One electron in C₂H₂¹³⁺, with neighbouring nuclei 0.5 bohr apart

Nuclei of charges 1, 6, 6 and 1 are fixed in that order on a line, 0.5 bohr apart. In atomic units and in the continuum, an electron has h = −∇²/2 − Σ Zₖ/rₖ. Bound its lowest level E.

Final and intermediate bounds are rounded outwards (lower ones down, upper ones up), with their coefficients rounded in the safe direction. Gaps come from the printed bounds.

1. The united atom. With kinetic shares 1/14, 3/7, 3/7, 1/14, h is an average of atoms of charge 14, so E ≥ −14²/2 = −98.

2. One function on each nucleus. With K = (κ² − ∇²)/2, each 1/rₖ is K/κ on e^(−κrₖ) and at most K/(2κ) on its K-orthogonal complement (Coulomb Sturmians). In K's inner product their normalized overlap is S = (1 + κd)e^(−κd) at distance d. So h's nth level is at least −κ²/2 if Σ Zₖ + λₙ ≤ 2κ, where λₙ is the nth largest eigenvalue of SₖₗZₗ.
At κ = 10.2, S is at most 0.0372 (d = 0.5), 0.0005 (d = 1) and 0.0001 (d = 1.5), and λ₁ is at most the largest row sum with the weights 0.043, 1, 1, 0.043:
nuclei 1 and 4: 1 + (6·0.0372 + 6·0.0005 + 0.043·0.0001)/0.043 ≤ 6.261
nuclei 2 and 3: 6 + 6.043·0.0372 + 0.043·0.0005 ≤ 6.225
As 14 + 6.261 ≤ 2·10.2, E ≥ −10.2²/2 = −52.02.

3. A ball around each nucleus. For any vector field F, −∇² ≥ div F − F². Take F outward, of size Z(1 − x²) with x = r/a, in disjoint balls of radius a, and zero outside. In a ball that leaves the potential −W, with W ≤ Z²(1 − x²)²/2 + 2Zx/a + Σ Zₖ/(dₖ − ax), summed over the other nuclei at distances dₖ. That sum is convex, so it lies below its chord. The resulting quartic is convex for x ≥ 0.6, and below that x² − x⁴/2 ≥ 0.82x². Outside the balls the attraction is harmonic, so it peaks on a surface, where it's below W. Hence E ≥ −max W.
Nuclei 1 and 4, a = 0.25: the chord runs from 6/0.5 + 6 + 1/1.5 ≤ 18.67 to 6/0.25 + 6/0.75 + 1/1.25 = 32.8, so
W ≤ 19.17 + 22.13x − x² + x⁴/2 ≤ max(19.17 + 0.6·22.13 − 0.36·0.82, 40.8) = 40.8.
Nuclei 2 and 3, a = 0.25: the chord runs from 7/0.5 + 1 = 15 to 7/0.25 + 1/0.75 ≤ 29.34, so
W ≤ 33 + 62.34x − 36x² + 18x⁴ ≤ max(33 + 0.6·62.34 − 0.36·29.52, 77.34) = 77.34.
So E ≥ −77.34.

4. A trial state. Put e^(−s) at nucleus 2, with s = 6r. Its kinetic energy is (1/2)·6², and its potential is 6·v(s), with v = 1/s − (1/s + 1)e^(−2s).
Charge 6 at the centre: v = 1.
Charge 7 at distance 0.5: s = 3 and v ≥ 0.33002.
Charge 1 at distance 1: s = 6 and v ≥ 0.16665.
So E ≤ (1/2)·6² − 6·(6 + 7·0.33002 + 0.16665) ≤ −32.86.

Result: −52.02 ≤ E ≤ −32.86. Relative to the trial state's total binding, 32.86, the gaps are 198% (united atom), 58.3% (Sturmians) and 135% (balls). A Gaussian basis gives −35.65 (uncertified), 16.37 above the lower bound and 2.79 below the upper. The nuclei repel by 48/0.5 + 12 + 1/1.5 ≥ 108.66, so the total is at least 56.64, above the −18 of separated nuclei.

Second case. Nuclei of charges 1, 6, 6 and 1 are fixed in that order on a line, 2 bohr apart.

1. The united atom. As in the last case.

2. A ball around each nucleus.
Nuclei 1 and 4, a = 1: the chord runs from 6/2 + 6/4 + 1/6 ≤ 4.667 to 6 + 6/3 + 1/5 = 8.2, so
W ≤ 5.167 + 5.533x − x² + x⁴/2 ≤ max(5.167 + 0.6·5.533 − 0.36·0.82, 10.2) = 10.2.
Nuclei 2 and 3, a = 1: the chord runs from 7/2 + 1/4 = 3.75 to 7 + 1/3 ≤ 7.334, so
W ≤ 21.75 + 15.59x − 36x² + 18x⁴ ≤ max(21.75 + 15.59²/(4·29.52), 19.34) ≤ 23.81.
So E ≥ −23.81.

3. A trial state. Put e^(−s) at nucleus 2, with s = 6r. Its kinetic energy is (1/2)·6², and its potential is 6·v(s), with v = 1/s − (1/s + 1)e^(−2s).
Charge 6 at the centre: v = 1.
Charge 7 at distance 2: s = 12 and v ≥ 0.083333.
Charge 1 at distance 4: s = 24 and v ≥ 0.041666.
So E ≤ (1/2)·6² − 6·(6 + 7·0.083333 + 0.041666) ≤ −21.74.

Result: −23.81 ≤ E ≤ −21.74. Relative to the trial state's total binding, 21.74, the gaps are 351% (united atom) and 9.5% (balls). The nuclei repel by 48/2 + 12/4 + 1/6 ≥ 27.16, so the total is at least 3.35, above the −18 of separated nuclei.

Third case. Nuclei of charges 1, 6, 6 and 1 are fixed in that order on a line, 3 bohr apart.

1. The united atom. As in the last case.

2. A ball around each nucleus.
Nuclei 1 and 4, a = 1.5: the chord runs from 6/3 + 6/6 + 1/9 ≤ 3.112 to 6/1.5 + 6/4.5 + 1/7.5 ≤ 5.467, so
W ≤ 3.612 + 3.689x − x² + x⁴/2 ≤ max(3.612 + 0.6·3.689 − 0.36·0.82, 6.801) ≤ 6.81.
Nuclei 2 and 3, a = 1.5: the chord runs from 7/3 + 1/6 = 2.5 to 7/1.5 + 1/4.5 ≤ 4.889, so
W ≤ 20.5 + 10.39x − 36x² + 18x⁴ ≤ max(20.5 + 10.39²/(4·29.52), 12.89) ≤ 21.42.
So E ≥ −21.42.

3. A trial state. Put e^(−s) at nucleus 2, with s = 6r. Its kinetic energy is (1/2)·6², and its potential is 6·v(s), with v = 1/s − (1/s + 1)e^(−2s).
Charge 6 at the centre: v = 1.
Charge 7 at distance 3: s = 18 and v ≥ 0.055555.
Charge 1 at distance 6: s = 36 and v ≥ 0.027777.
So E ≤ (1/2)·6² − 6·(6 + 7·0.055555 + 0.027777) ≤ −20.49.

Result: −21.42 ≤ E ≤ −20.49. Relative to the trial state's total binding, 20.49, the gaps are 378% (united atom) and 4.5% (balls). The nuclei repel by 48/3 + 12/6 + 1/9 ≥ 18.11, so the total is at least −3.31, above the −18 of separated nuclei.